Density-matrix conditions for acrylamide in the Pariser–Parr–Pople model

The molecule is C₃H₅NO, with the SMILES C=CC(N)=O. Its five heavy atoms, numbered in that order, have one π orbital each, and the four bonds are 1–2–3–4 and 3–5. The Hamiltonian is H = −t Σ hᵢⱼ + Σ εᵢnᵢ + U Σ nᵢ↑nᵢ↓ + Σ Vᵢⱼ(nᵢ − zᵢ)(nⱼ − zⱼ), where hᵢⱼ = Σσ (c†ᵢσ cⱼσ + h.c.) hops along a bond. Here t = 2.4 eV and U = 11.26 eV. The site energy εᵢ is −10 eV on nitrogen 4, −4 eV on oxygen 5, and 0 elsewhere. The core charge zᵢ is 2 on atom 4, and 1 elsewhere. The geometry is idealized as flat, with bonds of 1.4 Å and 120° angles; 1–2–3–5 is trans. The last sum has each pair of atoms once. At r Å apart, Vᵢⱼ is Ohno's form U/√(1 + (Ur/14.4)²) rounded to 0.01 eV, which at the shortest distances gives 7.59 eV at 1.40 Å, 5.25 eV at 2.425 Å and 4.68 eV at 2.80 Å.

We bound E₀, the lowest energy of this finite lattice model with six π electrons and any spin, by minimizing ⟨H⟩ under conditions that every two-electron density matrix obeys. The dual solutions are verified in interval arithmetic.

Bounds are rounded outwards (lower ones down, upper ones up). Gaps, gains and their percentages come from the printed numbers, and those marked ≤ are rounded up.

The Hückel levels are −10.627, −5.167, −2.774, 0.812 and 3.755 eV, so six free electrons close a shell below a gap of 3.586 eV. The best determinant found gives E₀ ≤ −22.2720 eV and a numerical eigenvector of spin 0 over 100 determinants gives E₀ ≤ −22.7594 eV, a correlation energy of 0.4874 eV.

Averaged over spin rotations, the one- and two-electron density matrices have 190 distinct entries, which fix ⟨H⟩ and are tied by ⟨Σnᵢ⟩ = 6 and ⟨c†c(Σnᵢ − 6)⟩ = 0. Condition D asks for ⟨A†A⟩ ≥ 0 for every combination A of products cc, which gives blocks of 15 singlet and 10 triplet pairs. Alone, it lets all 15 electron pairs take the ground state of two electrons with the one-body terms divided by 5, after the products of charges are expanded. That energy is at least −8.3530 eV for a singlet and −8.3232 eV for a triplet, so E₀ ≥ 82.48 + 15×(−8.3530) = −42.8150 eV. This puts 3.87 electrons in one orbital.

Q does the same for c†c†, and G for c†c less a constant, with 25 charge and 25 spin operators. T1 and T2 ask for ⟨A†A + AA†⟩ ≥ 0 with A made of ccc or of c†cc, in which three-electron terms cancel; T2 has 125 spin-½ and 50 spin-3/2 operators.

conditions | largest block | seconds | E₀ ≥ | gap/correlation energy
DQ | 15 | 0.07 | −23.053 | 60%
DG | 25 | 0.1 | −22.867 | 22%
DQG | 25 | 0.1 | −22.7736 | 2.9%
DQG + T1 | 40 | 0.2 | −22.7632 | 0.78%
DQG + T2 terms within a bond | 29 | 0.2 | −22.7736 | 2.9%
DQG + T2 terms on any two atoms | 65 | 0.3 | −22.7673 | 1.6%
DQG + T1 + T2 | 125 | 1.2 | −22.7597 | 0.062%

The optima found violate the missing conditions by these lowest eigenvalues, for A with a unit vector of coefficients over distinct products of spin orbitals.

optimum | Q (singlet, triplet) | G (charge, spin) | T1 (spin ½, 3/2) | T2 (spin ½, 3/2)
D | −1.9, −1.9 | −5.5, −7.7 | −2.0, −2.0 | −7.7, −7.7
DQ | imposed | −0.15, −0.019 | −0.073, −0.0070 | −0.16, −0.070
DG | −0.038, −0.0058 | imposed | −0.029, −0.0056 | −0.045, −0.019
DQG | imposed | imposed | −0.0017, −0.00023 | −0.0027, −0.0018
DQG + T1 | imposed | imposed | imposed | −0.00063, −0.00043

A most violated T2 operator at the DQG optimum has 5%, 55% and 40% of its weight on one, two and three atoms. Of the 0.0139 eV that T1 and T2 gain together, T1 alone brings 75% and T2 within bonds 0%. Taking one block out of DQG lowers its unrounded bound (in eV) by 0.243 for G's charge block, 0.072 for Q's singlets, 0.045 for G's spin block, 0.006 for D's singlets and 0.002 for Q's triplets, and by under 0.001 for D's triplets. Some of the uncertified optimal moments compare with the trial state's as follows.

moment | DQ | DQG | all five | trial state
⟨n₁⟩ | 0.980 | 0.976 | 0.977 | 0.977
⟨n₂⟩ | 0.990 | 0.985 | 0.985 | 0.985
⟨n₃⟩ | 0.809 | 0.770 | 0.768 | 0.768
⟨n₄⟩ | 1.626 | 1.681 | 1.681 | 1.681
⟨n₅⟩ | 1.596 | 1.588 | 1.589 | 1.589
⟨n₁↑n₁↓⟩ | 0.148 | 0.150 | 0.151 | 0.151
⟨n₂↑n₂↓⟩ | 0.164 | 0.168 | 0.170 | 0.170
⟨n₃↑n₃↓⟩ | 0.121 | 0.125 | 0.128 | 0.128
⟨n₄↑n₄↓⟩ | 0.634 | 0.691 | 0.692 | 0.692
⟨n₅↑n₅↓⟩ | 0.606 | 0.605 | 0.606 | 0.606
⟨h₁₂⟩ | 1.743 | 1.770 | 1.774 | 1.774
⟨h₂₃⟩ | 0.629 | 0.629 | 0.624 | 0.624
⟨h₃₄⟩ | 1.189 | 1.191 | 1.193 | 1.193
⟨h₃₅⟩ | 1.290 | 1.339 | 1.342 | 1.342
⟨S₁·S₂⟩ | −0.463 | −0.457 | −0.456 | −0.456
⟨S₂·S₃⟩ | −0.081 | −0.056 | −0.049 | −0.049
⟨S₃·S₄⟩ | −0.172 | −0.148 | −0.147 | −0.147
⟨S₃·S₅⟩ | −0.202 | −0.199 | −0.197 | −0.197
natural occupation 2 | 1.959 | 1.982 | 1.983 | 1.983
natural occupation 3 | 1.921 | 1.932 | 1.933 | 1.933
natural occupation 4 | 0.081 | 0.073 | 0.071 | 0.071
natural occupation 5 | 0.052 | 0.021 | 0.019 | 0.019

As the electron number N varies, the first three rungs give these lower bounds.

N | best determinant | trial spin | E₀ ≤ | DQ | DG | DQG | last gap/correlation energy
4 | −17.082 | 1 | −17.307 | −17.914 | −17.506 | −17.438 | 58%
5 | −22.753 | 1/2 | −23.278 | −24.256 | −23.710 | −23.424 | 28%
6 | −22.2720 | 0 | −22.7594 | −23.053 | −22.867 | −22.7736 | 2.9%
7 | −12.846 | 1/2 | −13.003 | −13.180 | −13.332 | −13.047 | 28%
8 | 3.98253 | 0 | 3.61991 | 3.61990 | 3.557 | 3.61990 | ≤0.01%